Rydberg blockade on a king's graph with vacancies (20 atoms), at detuning Δ = 0

20 atoms sit on a square grid of spacing 1 (dots are empty):
  1  .  2  .  .
  .  3  4  5  6
  7  8  9 10 11
 12 13 14  . 15
 16 17 18 19 20
A radius of 1.6 blockades 48 pairs. No such pair may be doubly excited. In units of half the Rabi frequency, H = −Σ σˣᵢ − Δk on the allowed configurations, where k counts excited atoms and Δ = 0. Bound the lowest energy E₀.

Bounds, including those on Hψ/ψ, ⟨k⟩ and the cliques' levels, are rounded outwards (lower ones down, upper ones up). Widths come from the printed bounds.

Keeping the blockade only inside the cliques {1}, {2}, {3,4,8,9}, {5,6,10,11}, {7}, {12,13,16,17}, {14,18,19}, {15,20} enlarges the space, which can only lower the energy. Each clique is then a superatom whose drive grows as √size, with lowest level −√4 = −2, −√3 > −1.733, −√2 > −1.415 and −√1 = −1, so E₀ ≥ −3×2 − 1.733 − 1.415 − 3×1 = −12.148.

Off-diagonal elements are ≤ 0, so E₀ ≥ min Hψ/ψ for any ψ > 0 (Barta). The N(k) configurations with k excitations leave at most F(k) atoms free to be excited. Take ψ = 0.62ᵏ. Then Hψ/ψ (last column) is lowest for an excited set that leaves the most free:
k | N | such a set | its free atoms | F | −k/0.62 − 0.62F ≥
0 | 1 | {} | {1…20} | 20 | −12.4
1 | 20 | {1} | {2,4…20} | 18 | −12.78
2 | 142 | {1,2} | {6…20} | 15 | −12.53
3 | 458 | {1,2,6} | {7,8,9,12…20} | 12 | −12.28
4 | 718 | {1,2,6,15} | {7,8,9,12,13,14,16,17,18} | 9 | −12.04
5 | 562 | {1,7,16,18,20} | {2,4,5,6,9,10,11} | 7 | −12.41
6 | 232 | {1,2,6,7,9,16} | {15,18,19,20} | 4 | −12.16
7 | 46 | {1,2,6,7,9,16,18} | {15,20} | 2 | −12.54
8 | 3 | {1,2,6,7,9,15,16,18} | {} | 0 | −12.91
So this ψ gives E₀ ≥ −12.91. From above, ψ = 0.55ᵏ weights the rows by N×0.3025ᵏ ≈ 1, 6.05, 13.0, 12.7, 6.01, 1.42, 0.178, 0.0107, 0.000210. The unrounded weights give ⟨k⟩ ≥ 2.537, so E₀ ≤ −(2/0.55)⟨k⟩ ≤ −9.22.

Now let ψ be any function of k. Barta gives E₀ ≥ −12.29 if every ratio r(k) = ψ(k+1)/ψ(k) has F(k)r(k) ≤ 12.29 − k/r(k−1). Rounding each down:
  r(0) = 12.29/20 → 0.614
  r(1) = (12.29 − 1/0.614)/18 → 0.592
  r(2) = (12.29 − 2/0.592)/15 → 0.594
  r(3) = (12.29 − 3/0.594)/12 → 0.603
  r(4) = (12.29 − 4/0.603)/9 → 0.628
  r(5) = (12.29 − 5/0.628)/7 → 0.618
  r(6) = (12.29 − 6/0.618)/4 → 0.645
  r(7) = (12.29 − 7/0.645)/2 → 0.718
and finally 12.29 − 8/0.718 ≈ 1.1 ≥ 0. This is a tridiagonal eigenproblem with squared off-diagonals (k+1)F(k) = 20, 36, 45, 48, 45, 42, 28, 16. Rayleigh's upper bound replaces F(k) by its mean (k+1)N(k+1)/N(k), giving 20, 2²×142/20 ≈ 28.4, 3²×458/142 ≈ 29.0, 4²×718/458 ≈ 25.1, 5²×562/718 ≈ 19.6, 6²×232/562 ≈ 14.9, 7²×46/232 ≈ 9.72, 8²×3/46 ≈ 4.17.

Barta's and Rayleigh's bounds, each optimized separately, with parameters counted after symmetry and widths relative to the 9.7798 that driving provably gains:
  ψ(k), from the two tridiagonal eigenvalues (8 parameters): [−12.2842, −9.2717], 31%
  a factor per excited atom (20 parameters, 0.1 s): [−11.2083, −9.7495], 15%
  × a function of k (27 parameters, 0.2 s): [−10.6131, −9.7570], 8.8%
  × a factor per free atom (43 parameters, 0.9 s): [−9.9569, −9.7778], 1.8%
  × pair factors at distance 2 in the blockade graph (100 parameters, 4 s): [−9.8588, −9.7789], 0.82%
  eigenvector (all 2182 configurations): [−9.7799, −9.7798]

Eigenvectors also give E₀ ≥ −9.0525 at Δ = −0.25 and −10.611 at 0.25. By concavity in Δ, the ground state's ⟨k⟩ lies between 4(9.7798 − 9.0525) = 2.9092 and 4(10.611 − 9.7798) = 3.3248.